The order of the levels of a string-breaking potential for strangeonium

In the continuum in three dimensions, H = −2∇² + V(r), in GeV and GeV⁻¹, for two quarks of mass 0.5, with V(r) = −0.5/r + (1 − e^(−0.2r)). A level's label starts with its number of radial nodes plus one. In what order do the lowest levels come, and how short a proof does each step have?

Bounds are rounded outwards (lower ones down, upper ones up), and each staircase's heights away from the curve that it bounds, sometimes with an extra margin. Gaps between levels come from the printed numbers.

At a fixed energy ε, w = √r times the radial function obeys w″ = Qw in the variable ln r, with Q = (ℓ + ½)² + 0.5r²(V − ε). By Sturm's theorem its zeros count the sector's levels below ε, and raising Q can only remove zeros. So a staircase above Q can prove that one level is below ε, and a staircase below Q that the next is above. The table lists consecutive levels from a validated integration, with the running number of states, not counting spin. It then gives the gap to the next level, between the middles of their intervals and relative to the lower one's binding energy below V(∞) = 1, a separating ε, and the fewest steps found for the two staircases, with at most 60 each and round radii.

level | E between | states | gap | ε | steps
1s | 0.5898 and 0.5899 | 1 | 67% | 0.78 | 5 + 3
1p | 0.8652 and 0.8653 | 4 | 41% | 0.89 | 14 + 15
2s | 0.92043 and 0.92044 | 5 | 83% | 0.97 | 8 + 4
1d | 0.986536 and 0.986537 | 10 | 1.2% | – | none found
2p | 0.986696 and 0.986697 | 13 | 23% | – | none found
3s | 0.98976 and 0.98977 | 14 | 59% | 0.994 | 9 + 7
3p | 0.995761 and 0.995762 | 17 | 5.3% | – | none found
4s | 0.995986 and 0.995987 | 18 | 19% | 0.9965 | 27 + 15
2d | 0.996733 and 0.996734 | 23 | – | – | –

Three of these pairs of staircases are written out below. On a step of height ±k², let a be k times its length in ln r. Then y = w′/w becomes k(y + k tanh a)/(k + y tanh a) for +k², and k(y − k tan a)/(k + y tan a) for −k². A finite first step starts w at y = k, and the last step adds a zero if it's entered with y < −k. A wall is an infinitely high step, which starts w at zero or ends the count. Each row gives the radius where a step ends, its height (proved in interval arithmetic), a, the new y and the zeros so far. The proof itself uses unrounded a and y.

For 1p < 0.89, Q = 2.25 − 0.25r + 0.055r² − 0.5r²e^(−0.2r), and a staircase above Q must give at least one zero:
r | height | a | y | zeros
1.55 | 2.26 | – | 1.503 | 0
2.3 | 1.12 | 0.4177 | 1.231 | 0
2.95 | 0.3 | 0.1363 | 1.000 | 0
3.5 | −0.42 | 0.1108 | 0.7923 | 0
4.1 | −0.99 | 0.1574 | 0.5631 | 0
4.8 | −1.55 | 0.1962 | 0.2896 | 0
5.6 | −2.09 | 0.2229 | −0.03638 | 0
8.4 | −2.54 | 0.6462 | −1.260 | 0
9.7 | −1.76 | 0.1909 | −1.857 | 0
11 | −0.54 | 0.09242 | −2.515 | 0
13 | 2.02 | 0.2374 | −3.716 | 0
16 | 7.12 | 0.5541 | −7.939 | 0
25 | 28.27 | 2.373 | 5.805 | 1
∞ | wall | – | – | 1

For 2s > 0.89, Q = 0.25 − 0.25r + 0.055r² − 0.5r²e^(−0.2r), and a staircase below Q must give at most one zero:
r | height | a | y | zeros
0.225 | 0.17 | – | 0.4123 | 0
0.49 | 0.03 | 0.1348 | 0.3302 | 0
0.75 | −0.15 | 0.1649 | 0.2327 | 0
1.05 | −0.4 | 0.2128 | 0.08901 | 0
1.4 | −0.74 | 0.2475 | −0.1251 | 0
1.75 | −1.1 | 0.2340 | −0.3861 | 0
2.15 | −1.54 | 0.2555 | −0.7730 | 0
2.65 | −2.1 | 0.3030 | −1.471 | 0
3.4 | −2.9 | 0.4244 | −3.676 | 0
9.5 | −4.85 | 2.263 | −0.3381 | 1
11 | −3.92 | 0.2903 | −0.9794 | 1
13 | −2.55 | 0.2668 | −1.701 | 1
15 | 0.01 | 0.01431 | −2.246 | 1
18.5 | 3.27 | 0.3792 | −2.892 | 1
∞ | 10.21 | – | k ≈ 3.195 | 1

For 2s < 0.97, Q = 0.005(50 − 50r + 3r²) − 0.5r²e^(−0.2r), and a staircase above Q must give at least two zeros:
r | height | a | y | zeros
1.15 | 0.26 | – | 0.5099 | 0
2 | −0.54 | 0.4067 | 0.1489 | 0
3 | −1.53 | 0.5015 | −0.4965 | 0
6.7 | −2.83 | 1.352 | 24.74 | 1
13.5 | −6.51 | 1.788 | −0.8440 | 1
19 | −3.12 | 0.6036 | −3.075 | 1
31 | 5.95 | 1.194 | 21.48 | 2
∞ | wall | – | – | 2

For 1d > 0.97, Q = 6.25 − 0.25r + 0.015r² − 0.5r²e^(−0.2r), and a staircase below Q must give no zeros:
r | height | a | y | zeros
4.2 | 1.65 | – | 1.285 | 0
6.1 | −0.21 | 0.1710 | 0.8122 | 0
18 | −1.53 | 1.338 | −1.170 | 0
∞ | 2.18 | – | k ≈ 1.476 | 0

For 4s < 0.9965, Q = 0.25 − 0.25r + 0.00175r² − 0.5r²e^(−0.2r), and a staircase above Q must give at least four zeros:
r | height | a | y | zeros
0.38 | 0.26 | – | 0.5099 | 0
0.68 | 0.09 | 0.1746 | 0.4342 | 0
0.92 | −0.12 | 0.1047 | 0.3515 | 0
1.2 | −0.33 | 0.1526 | 0.2405 | 0
1.45 | −0.61 | 0.1478 | 0.1188 | 0
1.75 | −0.89 | 0.1774 | −0.04927 | 0
2 | −1.26 | 0.1499 | −0.2203 | 0
2.3 | −1.58 | 0.1757 | −0.4576 | 0
2.6 | −1.98 | 0.1725 | −0.7450 | 0
3 | −2.39 | 0.2212 | −1.226 | 0
3.5 | −2.95 | 0.2648 | −2.097 | 0
5.9 | −3.64 | 0.9963 | 7.229 | 1
7 | −6.51 | 0.4362 | 2.602 | 1
8.2 | −7.45 | 0.4319 | 0.9341 | 1
9.8 | −8.2 | 0.5104 | −0.5659 | 1
14.5 | −8.79 | 1.162 | −13.22 | 1
56 | −6.78 | 3.518 | 14.13 | 3
87 | −8.25 | 1.265 | 0.3024 | 3
100 | −7.24 | 0.3747 | −0.7239 | 3
110 | −6.07 | 0.2348 | −1.413 | 3
120 | −4.54 | 0.1854 | −2.070 | 3
130 | −2.67 | 0.1308 | −2.741 | 3
145 | 0.8 | 0.09767 | −3.783 | 3
160 | 5.06 | 0.2214 | −5.197 | 3
185 | 13.9 | 0.5413 | −10.77 | 3
255 | 50.3 | 2.276 | 7.857 | 4
∞ | wall | – | – | 4

For 2d > 0.9965, Q = 6.25 − 0.25r + 0.00175r² − 0.5r²e^(−0.2r), and a staircase below Q must give at most one zero:
r | height | a | y | zeros
3.6 | 2.21 | – | 1.487 | 0
4.9 | 0.56 | 0.2307 | 1.142 | 0
6 | −0.61 | 0.1582 | 0.8250 | 0
7.1 | −1.53 | 0.2082 | 0.4940 | 0
8.5 | −2.35 | 0.2759 | 0.05500 | 0
23.5 | −3.04 | 1.773 | 10.11 | 1
40 | −1.22 | 0.5875 | 1.321 | 1
47 | −1.73 | 0.2121 | 0.8534 | 1
55 | −2.24 | 0.2353 | 0.4352 | 1
91 | −2.69 | 0.8258 | −1.043 | 1
105 | −2.01 | 0.2029 | −1.573 | 1
120 | −0.71 | 0.1125 | −2.114 | 1
140 | 1.44 | 0.1850 | −2.795 | 1
170 | 5.54 | 0.4570 | −3.633 | 1
∞ | 14.32 | – | k ≈ 3.784 | 1